20 bosons on Haldane's sphere at 2l = 7 with Coulomb repulsion

N = 20 bosons share the 8 orbitals of one Landau level on a sphere, a finite shell with l = 7/2. That is one flux quantum below the value 2l = (1/2) N − 2 of the Read–Rezayi ν = 2 state. With n_m the number of pairs of angular momentum 2l − m (m even), and Haldane's pseudopotentials V_m as coefficients,
H = 1.0012 n₀ + 0.4028 n₂ + 0.3187 n₄ + 0.29 n₆.
These are the rounded values for 1/r (in units of e²/εℓ) in the n = 0 Landau level, with r the chord in magnetic lengths ℓ and radius √(7/2). There is no neutralizing background. Bound the ground-state energy E.

Bounds are rounded outwards (lower ones down, upper ones up), and the certificate's constant down. Gaps come from the printed numbers.

The 4 numbers n_m ≥ 0 sum to 190. Spread evenly over the pair states they give 119.01, the mean energy of all 888,030 states. The occupations 5 0 0 0 11 0 0 4 of the L_z orbitals give E ≤ 101.96. An unrestricted condensate (40 ms) gives E ≤ 104.07. The best vector in 19,138 occupation states (0.8 s) gives E ≤ 98.25. Gaps to the best upper bound are given as shares of the 20.76 gained below that mean.

Minimizing ⟨H⟩ over mean n_m, under conditions that every state obeys, bounds E from below. The rank-k density multipole has the square G_k = 20 + 2 Σ R_k(m) n_m ≥ 0, where the 6j symbol in R_k(m) = 8(−1)^m{7/2 7/2 7−m; 7/2 7/2 k} makes it a polynomial in x = (7 − m)(8 − m)/31.5 − 1: R₁ = x, R₂ = (63 x² + 2 x − 21)/40.
With G₁ alone, the minimum 76.39 has n₂ = 565/3 and n₄ = 5/3, where R₁ ≈ −0.048, −0.619 and G₁ = 0. Dually, with rounded multipliers, every V_m ≥ 0.4098 + 0.1472 R₁, and Σ R_k n_m ≥ −10, so E ≥ 190·0.4098 − 10·0.1472 ≥ 76.39.
With G₁ and G₂ alone, the minimum 95.92 has n₀ ≈ 39.53, n₂ ≈ 112.69 and n₆ = 340/9, where R₂ ≈ 0.467, −0.524, 0.810 and G₁ = G₂ = 0. Dually, again with rounded multipliers, every V_m ≥ 0.5406 + 0.4592 R₁ + 0.2215 R₂, so E ≥ 190·0.5406 − 10·0.6807 ≥ 95.90.
With G₁, …, G₃ alone, the minimum 96.36 has n₀ ≈ 40.62, n₂ ≈ 107.56, n₄ = 280/33 and n₆ = 100/3, where R₃ ≈ 0.212, −0.013, 0.403, −0.619 and G₁ = G₂ = G₃ = 0.
Each row gives the bound, and the multipole that its minimum violates most, both from unrounded n_m.
conditions | E ≥ | gap | worst multipole | time
G_k, k ≤ 1 | 76.39 | 105% | G₂ = −177 | <1 ms
G_k, k ≤ 2 | 95.92 | 11% | G₃ = −13 | <1 ms
G_k, k ≤ 3 | 96.36 | 9.1% | all ≥ 0 | <1 ms
Onsager's choice, subtracting the potential's own multipole expansion, gives 93.29 (gap 24%).

A rounded certificate for the full linear program subtracts
0.214 G₁ + 0.116 G₂ + 0.034 G₃
from H, leaving the constant −7.28000 and pair energies ≥ 0.54511. So E ≥ 190·0.54511 − 7.28000 ≥ 96.29. The best trial state's excess of 1.96 over that sits, by unrounded values, in G₃ (53%), G₂ (39%) and G₁ (4%), with the other 4% in smaller terms. The unrounded certificate, which isn't printed, proves the stronger 96.36.

In all, 96.36 ≤ E ≤ 98.25, with the lower bound from the unrounded certificate.

The mean n_m at each optimum, and the structure factor from all the unrounded n_m (uncertified):
m | x | spread evenly | linear program | best trial
0 | 0.78 | 79.17 | 40.62 | 44.86
2 | −0.05 | 58.06 | 107.56 | 92.21
4 | −0.62 | 36.94 | 8.48 | 29.15
6 | −0.94 | 15.83 | 33.33 | 23.78
G_k/20 for k = 1, …, 7, linear program: 0, 0, 0, 6.93, 4.80, 1.66, 3.95.
Best trial: 0.02, 0.33, 1.53, 5.02, 4.27, 2.86, 3.62.

Adding ⟨H⟩ ≤ 98.25 and extremizing each quantity proves that every ground state has 40.61 ≤ ⟨n₀⟩ ≤ 45.30, 85.51 ≤ ⟨n₂⟩ ≤ 108.39, 73.73 ≤ ⟨G₄⟩ ≤ 141.39 and G₁ ≤ 8.81. As L(L + 1) = 15.75 G₁, its angular momentum is L ≤ 11, out of a possible 70.